Order of two Bloch levels at M in a simple cubic lattice with space group Pm3̄n

A particle in the infinite continuum has H = −∇² + V, with

V = 0.2 C₁ + 0.3 C₂ + 0.2 C₃
C₁ = cos(x + y) + cos(x − y) + cyclic
C₂ = cos 2x + cos 2y + cos 2z
C₃ = cos 2x cos y − cos 2x cos z + cyclic

Lengths are in units of a/2π and energies of (2πħ/a)²/2m, for a cube of side a. Reciprocal vectors G = (h, j, l) have integer entries, and |G|² = h² + j² + l².

At Bloch vector k = (1/2, 1/2, 0), sector A is even under (x, y, z) → (x, y, −z), and odd under (−x, y, z) and (x, −y, z). Sector B is even under (−y + π, −x + π, z + π), and odd under (−x, y, z) and (−y + π, x + π, −z + π). Bound their lowest levels, E_A and E_B, and Δ = E_B − E_A. “+ cyclic” adds the two images, under x → y → z → x, of all the terms before it in its sum.

Bounds are rounded outwards (lower ones down, upper ones up), and each term in a sum's upper bound is rounded up. Percentages, and bounds on Δ for this V, come from the printed numbers.

Term by term V ≥ −(0.2×6 + 0.3×3 + 0.2×6) = −3.3, and subdividing the cell proves V ≥ v = −0.901.

Sector A has symmetrized waves of kinetic energy 0.5, 1.5, 2.5, …, of which 16 are needed.

function | kinetic energy t | mean square
f₁ = sin(x/2) sin(y/2) | 0.5 | 1/4
f₂ = sin(x/2) sin(y/2) cos z | 1.5 | 1/8
f₃ = sin(3x/2) sin(y/2) | 2.5 | 1/4
f₄ = sin(x/2) sin(3y/2) | 2.5 | 1/4
f₅ = sin(3x/2) sin(y/2) cos z | 3.5 | 1/8
f₆ = sin(x/2) sin(3y/2) cos z | 3.5 | 1/8
f₇ = sin(3x/2) sin(3y/2) | 4.5 | 1/4
f₈ = sin(x/2) sin(y/2) cos 2z | 4.5 | 1/8
f₉ = sin(5x/2) sin(y/2) | 6.5 | 1/4
f₁₀ = sin(3x/2) sin(y/2) cos 2z | 6.5 | 1/8
f₁₁ = sin(x/2) sin(5y/2) | 6.5 | 1/4
f₁₂ = sin(x/2) sin(3y/2) cos 2z | 6.5 | 1/8
f₁₃ = sin(5x/2) sin(y/2) cos z | 7.5 | 1/8
f₁₄ = sin(x/2) sin(5y/2) cos z | 7.5 | 1/8
f₁₅ = sin(5x/2) sin(3y/2) | 8.5 | 1/4
f₁₆ = sin(3x/2) sin(5y/2) | 8.5 | 1/4

C₁f₁ = (1/2) f₁ − 2 f₂ − (1/2) f₃ − (1/2) f₄ + f₅ + f₆ + (1/2) f₇
C₂f₁ = −(1/2) f₃ − (1/2) f₄ + f₈ + (1/2) f₉ + (1/2) f₁₁
C₃f₁ = (1/4) f₃ − (1/4) f₄ + (1/2) f₅ − (1/2) f₆ − (1/4) f₉ + (1/2) f₁₀ + (1/4) f₁₁ − (1/2) f₁₂ − (1/2) f₁₃ + (1/2) f₁₄ + (1/4) f₁₅ − (1/4) f₁₆
Vf₁ = 0.1 f₁ − 0.4 f₂ − 0.2 f₃ − 0.3 f₄ + 0.3 f₅ + 0.1 f₆ + 0.1 f₇ + 0.3 f₈ + 0.1 f₉ + 0.1 f₁₀ + 0.2 f₁₁ − 0.1 f₁₂ − 0.1 f₁₃ + 0.1 f₁₄ + 0.05 f₁₅ − 0.05 f₁₆

So f₁ has energy θ = 0.5 + 0.1 = 0.6, and squared couplings (after normalization) w₂ = 0.4²/2 = 0.08, w₃ = 0.2² = 0.04, w₄ = 0.3² = 0.09, w₅ = 0.3²/2 = 0.045, w₆ = 0.1²/2 = 0.005, w₇ = 0.1² = 0.01, w₈ = 0.3²/2 = 0.045, w₉ = 0.1² = 0.01, w₁₀ = 0.1²/2 = 0.005, w₁₁ = 0.2² = 0.04, w₁₂ = 0.1²/2 = 0.005, w₁₃ = 0.1²/2 = 0.005, w₁₄ = 0.1²/2 = 0.005, w₁₅ = 0.05² = 0.0025 and w₁₆ = 0.05² = 0.0025. W = V − v is nonnegative with mean 1.001 in f₁, so Cauchy–Schwarz gives W ≥ |Wf₁⟩⟨Wf₁|/⟨f₁, Wf₁⟩ (Aronszajn). This rank-one term lifts the lowest level of −∇² + v from −0.401 to at least E, for any E between that and the next level, 0.599, at which Σ w/(t + v − E) ≤ 1.001²/(E + 0.401) − 1.001. At E = 0.3 the left side is 0.08/0.299 + 0.13/1.299 + 0.05/2.299 + 0.055/3.299 + 0.06/5.299 + 0.01/6.299 + 0.005/7.299 ≤ 0.268 + 0.101 + 0.022 + 0.017 + 0.012 + 0.002 + 0.001 = 0.423 and the right is at least 0.428, so E_A ≥ 0.3. V averages 0.25 in f₂, so f₁ + u f₂ has energy (0.6 − 0.4 u + 0.875 u²)/(1 + 0.5 u²), and u = 0.33 gives E_A ≤ 0.54.

Sector B starts at t = 0.5, 2.5, 3.5, …, of which nine are needed.

function | t | mean square
g₁ = sin(x/2) cos(y/2) | 0.5 | 1/4
g₂ = sin(3x/2) cos(y/2) − sin(x/2) cos(3y/2) | 2.5 | 1/2
g₃ = sin(3x/2) cos(y/2) cos z + sin(x/2) cos(3y/2) cos z | 3.5 | 1/4
g₄ = sin(3x/2) cos(3y/2) | 4.5 | 1/4
g₅ = sin(x/2) cos(y/2) cos 2z | 4.5 | 1/8
g₆ = sin(5x/2) cos(y/2) + sin(x/2) cos(5y/2) | 6.5 | 1/2
g₇ = sin(3x/2) cos(y/2) cos 2z − sin(x/2) cos(3y/2) cos 2z | 6.5 | 1/4
g₈ = sin(5x/2) cos(y/2) cos z − sin(x/2) cos(5y/2) cos z | 7.5 | 1/4
g₉ = sin(5x/2) cos(3y/2) − sin(3x/2) cos(5y/2) | 8.5 | 1/2

C₁g₁ = −(1/2) g₁ + (1/2) g₂ + g₃ + (1/2) g₄
C₂g₁ = −(1/2) g₂ + g₅ + (1/2) g₆
C₃g₁ = −(1/4) g₂ + (1/2) g₃ − (1/2) g₄ − g₅ + (1/4) g₆ + (1/2) g₇ − (1/2) g₈ + (1/4) g₉
Vg₁ = −0.1 g₁ − 0.1 g₂ + 0.3 g₃ + 0.1 g₅ + 0.2 g₆ + 0.1 g₇ − 0.1 g₈ + 0.05 g₉

Here θ = 0.5 − 0.1 = 0.4, and w₂ = 0.1²×2 = 0.02, w₃ = 0.3² = 0.09, w₅ = 0.1²/2 = 0.005, w₆ = 0.2²×2 = 0.08, w₇ = 0.1² = 0.01, w₈ = 0.1² = 0.01 and w₉ = 0.05²×2 = 0.005. Now W has mean 0.801, and E = 0.33 lies between −0.401 and 1.599. The sum is 0.02/1.269 + 0.09/2.269 + 0.005/3.269 + 0.09/5.269 + 0.01/6.269 + 0.005/7.269 ≤ 0.0158 + 0.0397 + 0.0016 + 0.0171 + 0.0016 + 0.0007 = 0.0765, against 0.801²/0.731 − 0.801 ≥ 0.0767, so E_B ≥ 0.33. V averages 0.1 in g₃, so g₁ + u g₃ has energy (0.4 + 0.6 u + 3.6 u²)/(1 + u²), and u = −0.093 gives E_B ≤ 0.373.

So far −0.21 ≤ Δ ≤ 0.073, which leaves the order open. Now let P project on a sector's n functions of least kinetic energy, listed above or not. Ritz's upper bound ignores the rest. Schur's lower bound keeps the couplings to them, but lowers V to −0.901 among them. Aronszajn's lowers W = V + 0.901 ≥ 0 to WP(PWP)⁻¹PW, and also bounds the second level, which Temple's inequality needs.

sector | n | Ritz (upper) | Schur | Aronszajn | Temple | (upper − best lower)/splitting | time
A | 1 | 0.60 | 0.23 | 0.30 | −1.33 | 266% | 4 ms
A | 4 | 0.487 | 0.447 | 0.449 | 0.352 | 34% | 4 ms
A | 9 | 0.471 | 0.454 | 0.454 | 0.395 | 15% | 5 ms
A | 21 | 0.45673 | 0.45654 | 0.45654 | 0.45497 | 0.17% | 7 ms
A | 52 | 0.4565624 | 0.4565559 | 0.4565559 | 0.4564537 | 0.0058% | 10 ms
A | 119 | 0.45655618 | 0.45655617 | 0.45655617 | 0.45655612 | 8.9×10⁻⁶% | 31 ms
B | 1 | 0.400 | 0.323 | 0.330 | 0.221 | 62% | 4 ms
B | 3 | 0.362 | 0.341 | 0.341 | 0.310 | 19% | 4 ms
B | 7 | 0.3466 | 0.3436 | 0.3437 | 0.3371 | 2.6% | 4 ms
B | 16 | 0.344049 | 0.343974 | 0.343976 | 0.343586 | 0.065% | 5 ms
B | 37 | 0.34398017 | 0.34398010 | 0.34398010 | 0.34397948 | 6.2×10⁻⁵% | 7 ms

Hence −0.11257608 ≤ Δ ≤ −0.11257600, and B is lower. Among all the levels at this k (uncertified), E_A is shared by bands 3 and 4 and E_B is band 1.

First-order perturbation theory gives Δ = −0.2. Second order gives 0.6 − 0.08/1 − 0.13/2 − 0.05/3 − 0.055/4 − 0.06/6 − 0.01/7 − 0.005/8 ≈ 0.4125 for A, which is provably too low, by about 39% of |Δ|. For B it gives 0.4 − 0.02/2 − 0.09/3 − 0.005/4 − 0.09/6 − 0.01/7 − 0.005/8 ≈ 0.3417, which is provably too low, by about 2.0% of |Δ|.

With λV in place of V, the two unrounded second-order sums predict Δ ≈ −0.2 λ + 0.1292 λ².

λ | predicted | certified Δ
−1 | 0.329 | [0.375, 0.376]
0.25 | −0.0419 | [−0.0428, −0.0427]
0.5 | −0.0677 | [−0.0736, −0.0735]
1 | −0.0708 | [−0.113, −0.112]
2 | 0.117 | [−0.147, −0.146]
4 | 1.27 | [−0.162, −0.161]